Be³⁺ in a trap and in an electric field of 0.05, m = 2: a moment bootstrap for the energy, and which identities to add

An electron moves at distance r from a nucleus of charge 4 fixed at the origin. A harmonic trap of frequency 0.15 is centred on the origin. An electric field of 0.05 is parallel to z. E is the lowest level with angular momentum 2 about the z axis. In atomic units
  H = −∇²/2 + V, with V = −4/r + z/20 + 9r²/800.
A large variational calculation gives E ≈ −0.81338 (computed). The task is to prove a lower bound without a basis set.

The configurations are |z| ≤ r. The lowest state is unique and has no nodes beyond those that its symmetry forces, so it is χ times a function of r and z, where χ = (x + iy)². As ∇²χ = 0, ∇²(χf) = χΔf, where Δf = ∇²f + 2∇χ·∇f/χ. Then
  |∇r|² = 1, |∇z|² = 1, ∇r·∇z = z/r, Δr = 6/r, Δz = 0.

Let ψ be the lowest state, ⟨X⟩ the mean of X with weight |ψ|², and g = ∇ ln(ψ/χ). For any function f, ⟨f(H − E)⟩ = 0, which after integrating by parts reads
  ⟨f|g|²/2 + f(V − E) − Δf/4⟩ = 0.
For any vector field Y, integrating by parts gives
  ⟨Y·g + div Y/2⟩ = 0,
where div includes the weight |χ|², so that div(h∇v) = ∇h·∇v + hΔv. Here Y and ∇f must stay bounded near the charges, have no jumps, and grow at most like a power, so that no boundary term is left. The bootstrap keeps a few of these identities, forgets that they come from a wave function, and allows any probability distribution of the configuration and of g that satisfies them. The bound is the lowest energy of any allowed distribution. An identity that this distribution already satisfies can't improve it alone. One that it violates may not either, if other distributions tie with it. To prove a bound, add the identities with multipliers, so that f and Y become sums, and κ multiplies the virial theorem, ⟨|g|²/2 − V′/2⟩ = 0, where V′ is the derivative of V with respect to a dilation, which multiplies each term by its degree in length. Completing the square in g gives
  ⟨f(V − E) − κV′/2 − Δf/4 + div Y/2 − |Y|²/(2(f + κ))⟩ ≤ 0, provided that f ≥ 0 and f + κ ≥ 0.
So if the function in these brackets is nowhere negative with E₀ in place of E, then (E − E₀)⟨f⟩ ≥ 0, and E ≥ E₀. “Proved” means that this was verified rigorously for all configurations by Bernstein subdivision. Proved bounds are rounded down, and the gaps and their percentages come from the bounds and E as printed. Limits are for ε → 0⁺, and a vanishing probability can still add to a mean that is large there. The distributions are rounded, so they meet even the kept identities only to within about 3% of their terms.

Each round scans a list of 28 simple identities for single additions, taking each f with its matching Y. It also looks for groups, by adding all the identities up to some degree and, if they gain, dropping the least useful in turn. It sets aside additions that gain too little, are numerically doubtful, or would bring more than 6 new identities or 17 in all. Of the rest it keeps the one with the largest estimate of ln(old gap/new gap)/(n + 1), even if another has a better bound. Here n is the number of identities added, and the gap is to the computed E. Any other additions shown are picked afterwards, and only if their bounds are worse and don't nearly tie. The tests on the distributions also come afterwards, and play no part in the choice.

Start with (1) and (2):
  (1) f = 1: ⟨|g|²⟩/2 − 4⟨1/r⟩ + ⟨z⟩/20 + 9⟨r²⟩/800 − E = 0.
  (2) Y = ∇r: ⟨∇r·g⟩ + 3⟨1/r⟩ = 0.
With f = 1 and Y = 1.34∇r, E ≥ −0.945 is proved, which leaves a gap of 0.13 to the computed E.
The allowed distribution with the lowest energy is about this one (computed), which no wave function has:
  probability 1 at r = 2.25, z = −2.25 (along −z), with g = −1.34∇r

Round 1. Some of the candidate identities, tested on this distribution with E = −0.945:
  (3) Y = ∇z: ⟨∇z·g⟩ = 0.
    Here the left side is 1.34.
  (4) Y = r∇z: ⟨r∇z·g⟩ + ⟨z/r⟩/2 = 0.
    Here the left side is 3.02 − 0.50 ≈ 2.52.
  (5) Y = r∇r: ⟨r∇r·g⟩ + 7/2 = 0.
    Here the left side is −3.02 + 3.50 ≈ 0.48.
  (6) The virial theorem, from ⟨[H, G]⟩ = 0 for the generator G of dilations: ⟨|g|²⟩/2 − 2⟨1/r⟩ − ⟨z⟩/40 − 9⟨r²⟩/800 = 0.
    Here the left side is 0.898 − 0.889 + 0.056 − 0.057 ≈ 0.008.
Adding identities to those kept so far would give (computed):
  (3): E ≥ −0.857
  (4): E ≥ −0.840
  (5): E ≥ −0.943
  (4) and (5): E ≥ −0.825
  (6): no gain (meaning under about 1% of what is left to gain)
Keep (4) and (5). With f = 1 and Y = (1.334 + 0.038r)∇r + 0.04r∇z, E ≥ −0.8257 is proved, which leaves a gap of 0.012.

Round 2. Some of the candidate identities:
  (7) f = r²: ⟨r²|g|²⟩/2 − 7/2 − 4⟨r⟩ + ⟨r²z⟩/20 + 9⟨r⁴⟩/800 − E⟨r²⟩ = 0.
  (8) Y = r²∇r: ⟨r²∇r·g⟩ + 4⟨r⟩ = 0.
Adding identities to those kept so far would give (computed):
  (6): no gain
  (7) and (8): E ≥ −0.8186
  (3): E ≥ −0.8216
Keep (7) and (8). Leaving one of them out would give, for example (computed):
  (7) alone: no gain
With f = 1 + 0.018r² and Y = (1.3396 + 0.037r + 0.033r²)∇r + 0.0435r∇z, E ≥ −0.8187 is proved, which leaves a gap of 0.0053.
The allowed distribution with the lowest energy is about this one (computed), which no wave function has:
  probability 0.5 at r = 1.53, z = −1.53 (along −z), with g = −1.41∇r − 0.064∇z
  probability 0.34 at r = 3.02, z = 3.02 (along +z), with g = −1.51∇r − 0.11∇z
  probability 0.16 at r = 3.5, z = −3.5 (along −z), with g = −1.53∇r − 0.12∇z

Round 3. Some of the candidate identities, tested on this distribution with E = −0.8187:
  (6) as above.
    Here the left side is 1.06 − 0.97 + 0.007 − 0.07 ≈ 0.03.
  (9) Y = z∇r: ⟨z∇r·g⟩ + 7⟨z/r⟩/2 = 0.
    Here the left side is 0.16 − 1.12 ≈ −0.96.
  (3) as above.
    Here the left side is 0.348.
Adding identities to those kept so far would give (computed):
  (6): E ≥ −0.8178
  (9): E ≥ −0.8142
  (3): E ≥ −0.8140
Keep (3). With f = 1 + 0.0067r² and Y = (1.33648 + 0.02485r + 0.0173r²)∇r + (0.0151 + 0.03476r)∇z, E ≥ −0.81397 is proved, which leaves a gap of 0.00059.

Round 4. Some of the candidate identities:
  (10) Y = r²∇z: ⟨r²∇z·g⟩ + ⟨z⟩ = 0.
  (11) Y = z∇z: ⟨z∇z·g⟩ + 1/2 = 0.
  (12) f = z: ⟨z|g|²⟩/2 − 4⟨z/r⟩ + ⟨z²⟩/20 + 9⟨r²z⟩/800 − E⟨z⟩ = 0.
Adding identities to those kept so far would give (computed):
  (10): E ≥ −0.81360
  (11): E ≥ −0.81391
  (6): E ≥ −0.81383
  (9) and (12): E ≥ −0.81374
Keep (10). With f = 1 + 0.00282r² and Y = (1.33337 + 0.02455r + 0.01086r²)∇r + (0.0138 + 0.03666r − 0.00093r²)∇z, E ≥ −0.81361 is proved, which leaves a gap of 0.00023.

Round 5. Some of the candidate identities:
  (13) f = r: ⟨r|g|²⟩/2 − 3⟨1/r⟩/2 − 4 + ⟨rz⟩/20 + 9⟨r³⟩/800 − E⟨r⟩ = 0.
Adding identities to those kept so far would give (computed):
  (6): E ≥ −0.813573
  (9) and (12): E ≥ −0.813548
  (6), (9), (11), (12) and (13): E ≥ −0.813406
Keep (6), (9), (11), (12) and (13). Leaving one of them out would give, for example (computed):
  (9), (11), (12) and (13) alone: E ≥ −0.813468
  (6), (9), (11) and (12) alone: E ≥ −0.813450
With f = 1 + 0.018r + 0.0047z + 0.00162r², Y = (1.353727 + 0.04754r + 0.0206z + 0.0101r²)∇r + (0.04796 + 0.021971r − 0.00066z − 0.000518r²)∇z and κ = 0.017, E ≥ −0.813407 is proved, which leaves a gap of 0.000027.

Round 6. Some of the candidate identities:
  (14) Y = z²∇r: ⟨z²∇r·g⟩ + 4⟨z²/r⟩ = 0.
  (15) f = z²: ⟨z²|g|²⟩/2 − 1/2 − 4⟨z²/r⟩ + ⟨z³⟩/20 + 9⟨r²z²⟩/800 − E⟨z²⟩ = 0.
  (16) Y = z²∇z: ⟨z²∇z·g⟩ + ⟨z⟩ = 0.
  (17) Y = rz∇z: ⟨rz∇z·g⟩ + ⟨r⟩/2 + ⟨z²/r⟩/2 = 0.
Adding identities to those kept so far would give (computed):
  (14): E ≥ −0.8134050
  (14) and (15): E ≥ −0.8133969
  (16): E ≥ −0.8133955
  (17): no gain
Keep (16). With f = 1 + 0.021r + 0.004653z + 0.001385r², Y = (1.35589 + 0.0513369r + 0.0218z + 0.0099r²)∇r + (0.050747 + 0.0207644r − 0.00076z − 0.00048r² + 0.000013z²)∇z and κ = 0.018, E ≥ −0.813396 is proved, which leaves a gap of 0.000016.

Round 7. Some of the candidate identities:
  (18) f = rz: ⟨rz|g|²⟩/2 − 2⟨z/r⟩ − 4⟨z⟩ + ⟨rz²⟩/20 + 9⟨r³z⟩/800 − E⟨rz⟩ = 0.
  (19) Y = rz∇r: ⟨rz∇r·g⟩ + 4⟨z⟩ = 0.
Adding identities to those kept so far would give (computed):
  (14) and (15): E ≥ −0.8133947
  (18): E ≥ −0.8133927
  (19): E ≥ −0.8133948
Keep (18). With f = 1 + 0.017r + 0.007952z + 0.00165r² − 0.0004rz, Y = (1.352526 + 0.046287r + 0.02445z + 0.010125r²)∇r + (0.04941 + 0.022937r − 0.00052z − 0.001006r² + 0.000013z²)∇z and κ = 0.016, E ≥ −0.8133933 is proved, which leaves a gap of 0.000013.
One more round was tried, but did not end in a better proved bound.

With 15 identities, the gap is 0.010% of the first one.